Alignment of HCCCCCCH in 15 GW/cm²

Treat HCCCCCCH as a rigid linear rotor with B = 1.312 GHz. A nonresonant laser of 15 GW/cm², polarized linearly, acts on its polarizability anisotropy of 21 Å³ (B3LYP/def2-SVPD). The coupling is 0.3163 GHz per Å³·GW/cm². In units of B, rounded, with constants dropped and nuclear spin ignored,

H = J² − 75.9 cos²θ,

where θ is the angle between axis and field. The angular momentum J has projection M = 0 on the field. Bound the lowest energy E in this sector, and its ⟨cos²θ⟩. All claims are about this model, not about experiment.

Bounds, including derived ones and the tabulated min U and max U, are rounded outwards (lower ones down, upper ones up). Slacks come from the printed numbers.

Put c = cos θ and write the state's θ dependence as f(c). Then H takes f to −(1 − c²)f″ + 2cf′ + (−75.9c²)f. Dropping the derivatives gives E ≥ −75.90, from c = −1. The field-free state f = 1 has ⟨c⟩ = 0 and ⟨c²⟩ = 1/3, so E ≤ −25.30.

For f = exp(∫W dc) the local energy is

U = −75.9c² + 2cW − (1 − c²)(W′ + W²),

and Barta's inequalities put E between its least and greatest values on [−1, 1]. The least is concave in W, so finding a good polynomial W is a convex problem.

W = 8.2c gives U = −8.2 − 118.54c² + 67.24c⁴, with minima −60.445 at c = ±0.94.

W = 12.32c − 4.205c³ gives U ≈ −12.32 − 178.1074c² + 234.3686c⁴ − 121.2932c⁶ + 17.682c⁸, with minima −59.671 at c = ±0.89 and −59.670 at c = ±1.

W = 15.888c − 11.7013c³ + 4.005c⁵ gives U ≈ −15.888 − 245.56064c² + 545.71755c⁴ − 607.96881c⁶ + 357.91071c⁸ − 109.76744c¹⁰ + 16.04003c¹², with minima −59.5418 at c = ±0.82 and −59.5430 at c = ±0.97.

In the table, Ritz's upper bound uses a polynomial f of one degree more than W. Degree 25 gives E ≤ −59.50858895, which is 34.2 below the field-free state's energy. Slack is the distance from min U up to that bound, relative to 34.2. The moments are those of the dual optimum, an uncertified distribution on the lowest points of U.

degree of W | min U | slack | max U | Ritz | ⟨c²⟩ | time
1 | −60.45 | 2.8% | −8 | −52.5 | 0.885 | 40 ms
3 | −59.68 | 0.50% | −12 | −58.54 | 0.884 | 70 ms
5 | −59.543 | 0.10% | −15 | −59.441 | 0.885 | 100 ms
7 | −59.520 | 0.033% | −18 | −59.5064 | 0.885 | 100 ms
9 | −59.5124 | 0.011% | −21 | −59.508554 | 0.885 | 200 ms
11 | −59.5103 | 0.0050% | −24 | −59.50858864 | 0.885 | 300 ms

The state of degree 25 has ⟨c²⟩ = 0.885. Altogether −59.5103 ≤ E ≤ −59.50858895, or about −78.08 GHz for HCCCCCCH. Barta's lower bound is closer than Ritz's upper one at degree 1, 3 and 5.

E is concave in the coupling x = 75.9 of cos²θ, with slope −⟨cos²θ⟩. Lower bounds on either side (each from its own W), with the Ritz bound at x (rounded up), therefore enclose the slope. W of degree 1 gives E ≥ −34.4 at x = 45.9 and E ≥ −87.3 at 105.9, so (−34.4 + 59.5)/30 ≤ ⟨cos²θ⟩ ≤ (−59.5 + 87.3)/30, or 0.836 ≤ ⟨cos²θ⟩ ≤ 0.927. W of degree 3 gives E ≥ −50.88 at x = 65.9 and E ≥ −68.55 at 85.9, so (−50.88 + 59.5)/10 ≤ ⟨cos²θ⟩ ≤ (−59.5 + 68.55)/10, or 0.862 ≤ ⟨cos²θ⟩ ≤ 0.905. W of degree 11 gives E ≥ −58.6258 at x = 74.9 and E ≥ −60.3956 at 76.9, so (−58.6258 + 59.5085)/1 ≤ ⟨cos²θ⟩ ≤ (−59.5085 + 60.3956)/1, or 0.8827 ≤ ⟨cos²θ⟩ ≤ 0.8871.

Gaps and ratios use the printed bounds unless stated. Intermediate decimals and uncertified values are each rounded from full precision. The final lower bound is the table's at degree 11.